Heat-bath dynamics of an Ising chain with second-neighbour coupling

Each site of an infinite chain has a spin + or −. A configuration's weight has a factor 1/2 for each pair of equal neighbours and 1/2 for each equal pair at distance 2. At rate 1 each site is redrawn given all the others. Bound the generator's gap Δ in equilibrium.

All bounds are rounded outwards (lower ones down, upper ones up). The percentage width comes from the printed bounds, as does the percentage after “at least”, which is rounded down.

Minus the generator is H = Σhᵢ, with projectors hᵢ = 1 − (conditional average over site i). In each context, with a dot for that site, the odds of +:− are
1:16 in ++·++
1:4 in ++·+− ++·−+ +−·++ −+·++
1:1 in ++·−− +−·+− +−·−+ −+·+− −+·−+ −−·++
4:1 in +−·−− −+·−− −−·+− −−·−+
16:1 in −−·−−

Path coupling gives Δ ≥ κ if a one-site difference between two copies always heals faster, by κ, than it spreads. It spreads to a neighbour at the difference of that neighbour's two flip rates. The worst contexts, one for each net rate:
context | healing rate | spreading rates at offsets −2,−1,1,2 | net
++++·++++ | 1 | 12/85, 12/85, 12/85, 12/85 | 37/85
++++·+++− | 1 | 12/85, 12/85, 12/85, 3/10 | 47/170
++++·++−+ | 1 | 12/85, 12/85, 3/10, 3/10 | 2/17
++++·−+−+ | 1 | 12/85, 3/10, 3/10, 3/10 | −7/170
+++−·−+++ | 1 | 3/10, 3/10, 3/10, 3/10 | −1/5
So it fails.

On 2 free sites (in parentheses) between fixed ones, the nonzero blocks of H are
++(++,+−,−+,−−)++ (and 1 more with this spectrum): [[160,−80,−80,0], [−5,73,0,−68], [−5,0,73,−68], [0,−17,−17,34]]/85, eigenvalues 0, 73/85, 97/85, 2
++(++,+−,−+,−−)+− (and 3 more with this spectrum): [[296,−136,−160,0], [−34,170,0,−136], [−10,0,95,−85], [0,−34,−85,119]]/170, characteristic polynomial x(x − 2)(425x² − 850x + 407), eigenvalues 0, (85 − 3√34)/85, (85 + 3√34)/85, 2
++(++,+−,−+,−−)−+ (and 9 more with this spectrum): [[16,−8,−8,0], [−2,7,0,−5], [−2,0,7,−5], [0,−5,−5,10]]/10, eigenvalues 0, 7/10, 13/10, 2

On 3 free sites, the slowest blocks of H are
++(+++,++−,+−+,+−−,−++,−+−,−−+,−−−)+− (and 3 more with this spectrum): [[456,−136,−160,0,−160,0,0,0], [−34,306,0,−136,0,−136,0,0], [−10,0,231,−85,0,0,−136,0], [0,−34,−85,204,0,0,0,−85], [−10,0,0,0,231,−85,−136,0], [0,−34,0,0,−85,204,0,−85], [0,0,−34,0,−34,0,102,−34], [0,0,0,−85,0,−85,−136,306]]/170, eigenvalues 0, 0.700, 0.773, 1.50, 1.79, …
++(+++,++−,+−+,+−−,−++,−+−,−−+,−−−)−+ (and 5 more with this spectrum): [[432,−136,−136,0,−160,0,0,0], [−34,255,0,−85,0,−136,0,0], [−34,0,255,−85,0,0,−136,0], [0,−85,−85,255,0,0,0,−85], [−10,0,0,0,180,−85,−85,0], [0,−34,0,0,−85,153,0,−34], [0,0,−34,0,−85,0,153,−34], [0,0,0,−85,0,−136,−136,357]]/170, characteristic polynomial x(10x − 7)(10x − 17)(x − 3)(1700x⁴ − 11220x³ + 26393x² − 26004x + 8879), eigenvalues 0, 7/10, 0.761, 1.51, 17/10, …

A short certificate, checked exactly, is M = 0.5{h₁,h₂} + 0.5{h₂,h₃} + {h₁,h₃} + ΣᵢΣ_P aᵢ(P) Pᵢ ≥ 0, where h = ΣP, with one projector P for each context:
context | a₁, a₂, a₃ | 1 − Σa
++·++, −−·−− | 0.1, 0.4, 0.16 | 0.34
++·+− | 0.2, 0.15, 0.31 | 0.34
++·−+ | 0.23, 0.05, 0.38 | 0.34
++·−−, −−·++ | 0.32, 0.02, 0.32 | 0.34
+−·++ | 0.4, 0.05, 0.21 | 0.34
+−·+−, −+·−+ | 0.3, 0.07, 0.29 | 0.34
+−·−+ | 0.3, 0.09, 0.27 | 0.34
+−·−− | 0.3, 0.17, 0.19 | 0.34
−+·++ | 0.3, 0.15, 0.21 | 0.34
−+·+− | 0.3, 0.1, 0.26 | 0.34
−+·−− | 0.4, 0.04, 0.22 | 0.34
−−·+− | 0.23, 0.04, 0.39 | 0.34
−−·−+ | 0.2, 0.17, 0.29 | 0.34
The anticommutators have total weight 1 at each distance up to 2, as in H², and farther terms commute and have products ≥ 0. So the translates of M add up to at most H² − 0.34H, and Δ ≥ 0.34.

The transfer matrix on ++, +−, −+, −− is [[1,4,0,0], [0,0,2,2], [2,2,0,0], [0,0,4,1]]/4. From (8x² + 2x + 3)(8x² − 6x − 3) = 0 its top eigenvalue is (3 + √33)/8, with left vector (1, 1.686, 1.686, 1) and right (1, 0.8431, 0.8431, 1). Unrounded, these give P(+++) = 0.04722, P(++−) = 0.15926, P(+−+) = 0.13426, P(+−−) = 0.15926, P(−++) = 0.15926, P(−+−) = 0.13426, P(−−+) = 0.15926, P(−−−) = 0.04722.

Upper bounds. A test function Σₓe^(ikx)uₓ gives Δ ≤ f/S, its Dirichlet form over its variance, per site. Below, [w] is 1 where the string w occurs and 0 elsewhere. For u = spin at k = π/2, f sums probability × rate × |change|² over one direction of each move that contributes: ++(−→+)++ 0.03953 × 1/17 × 4; ++(−→+)+− 0.03332 × 1/5 × 4; ++(−→+)−+ 0.06665 × 1/5 × 4; ++(−→+)−− 0.01976 × 1/2 × 4; −+(−→+)++ 0.03332 × 1/5 × 4; −+(−→+)+− 0.02809 × 1/2 × 4; −+(−→+)−+ 0.05619 × 1/2 × 4; −+(−→+)−− 0.01666 × 4/5 × 4; +−(−→+)++ 0.06665 × 1/5 × 4; +−(−→+)+− 0.05619 × 1/2 × 4; +−(−→+)−+ 0.02809 × 1/2 × 4; +−(−→+)−− 0.008331 × 4/5 × 4; −−(−→+)++ 0.01976 × 1/2 × 4; −−(−→+)+− 0.01666 × 4/5 × 4; −−(−→+)−+ 0.008331 × 4/5 × 4; −−(−→+)−− 0.002470 × 16/17 × 4. S is the Fourier sum of the covariances at all distances, and both come from unrounded values. The best few distinct bounds from each length of string, with k the best multiple of π/2 or π/3 for each u:
u | mean | covariance at distance 0, 1, … | k | S | f | Δ ≤
spin | 0 | 1.00, −0.174, −0.274 | π/2 | 1.671 | 0.7547 | 0.452
[++] | 0.206 | 0.164, 0.00459, −0.0318 | π/2 | 0.259 | 0.189 | 0.730
[+−] | 0.294 | 0.207, −0.0862, −0.0247 | 2π/3 | 0.3752 | 0.2533 | 0.676
[++−] | 0.159 | 0.134, −0.0254, −0.0254 | π/2 | 0.2068 | 0.1723 | 0.834
[+−+] | 0.134 | 0.116, −0.0180, 0.0101 | 2π/3 | 0.1514 | 0.1399 | 0.925
[+−−+] | 0.123 | 0.108, −0.0151, −0.0151, 0.00843 | π/2 | 0.1507 | 0.1325 | 0.880
Optimizing u on 3, 4, 5, 7, 9 sites (4, 8, 16, 64, 256 parameters, 0.7 s) gives Δ ≤ 0.3899, 0.3892, 0.3888, 0.3888, 0.3887 at k = 7π/12.

Lower bounds. Let εₘ be the least nonzero level of m consecutive terms with the worst fixed boundary. Terms more than 2 apart commute, so their products are ≥ 0, and ‖h‖ ≤ 1. Squaring the block and adding its translates, as Knabe did, then gives Δ ≥ (mεₘ − 2²)/(m − 2), which no length below makes positive. More flexibly, a semidefinite program makes Σᵢⱼhᵢhⱼ/(m − |i − j|) − γΣhᵢ/m + Y⊗1 − 1⊗Y ≥ 0 on the block, where Y acts on the excited states of m − 1 terms, within each class of strings that they connect. Over all translates Y cancels and only distant products are missing, so H² ≥ γH and Δ ≥ γ.
m | largest matrix | εₘ ≥ | that boundary | unknowns in Y | γ | seconds
3 | 8 | 0.6996 | ++…+− | 96 | 0.354 | 0.08
4 | 16 | 0.5380 | +−…−+ | 448 | 0.3801 | 0.2
5 | 32 | 0.5487 | +−…−+ | 1920 | 0.3826 | 3
6 | 64 | 0.4847 | +−…+− | – | not run | 0.05
7 | 128 | 0.4810 | +−…+− | – | not run | 0.2
8 | 256 | 0.4606 | +−…−+ | – | not run | 0.6

What mattered at m = 5. Each version of that inequality is limited by a worst block state (uncertified), whose products at distance 0, 1, … add up to about the best γ, in units of its energy. With Y = 0 it has 23.1, 0.4, 53.0, 0.4, 23.1% of its energy on successive terms (averaged over degenerate states), whereas Y forces equal shares.
version | % of its energy in the leading contexts | products by distance | γ
Y = 0 | +−·+−: 20, −+·−+: 20, +−·−+: 9, −+·+−: 9, the rest: 42 | 1.000, −0.017, −0.673, 0.001, 0.001 | 0.311
no products beyond distance 2 | +−·+−: 13, −+·−+: 13, +−·−+: 8, −+·+−: 8, the rest: 58 | 1.000, −0.133, −0.490 | 0.376
full | +−·+−: 13.7, −+·−+: 13.7, +−·−+: 7.9, −+·+−: 7.9, the rest: 56.8 | 1.000, −0.135, −0.485, 0.002, 0.0004 | 0.3826

So 0.3826 ≤ Δ ≤ 0.3887, a width of 1.6% of the upper bound. The level ε₈ exceeds Δ by at least 18%.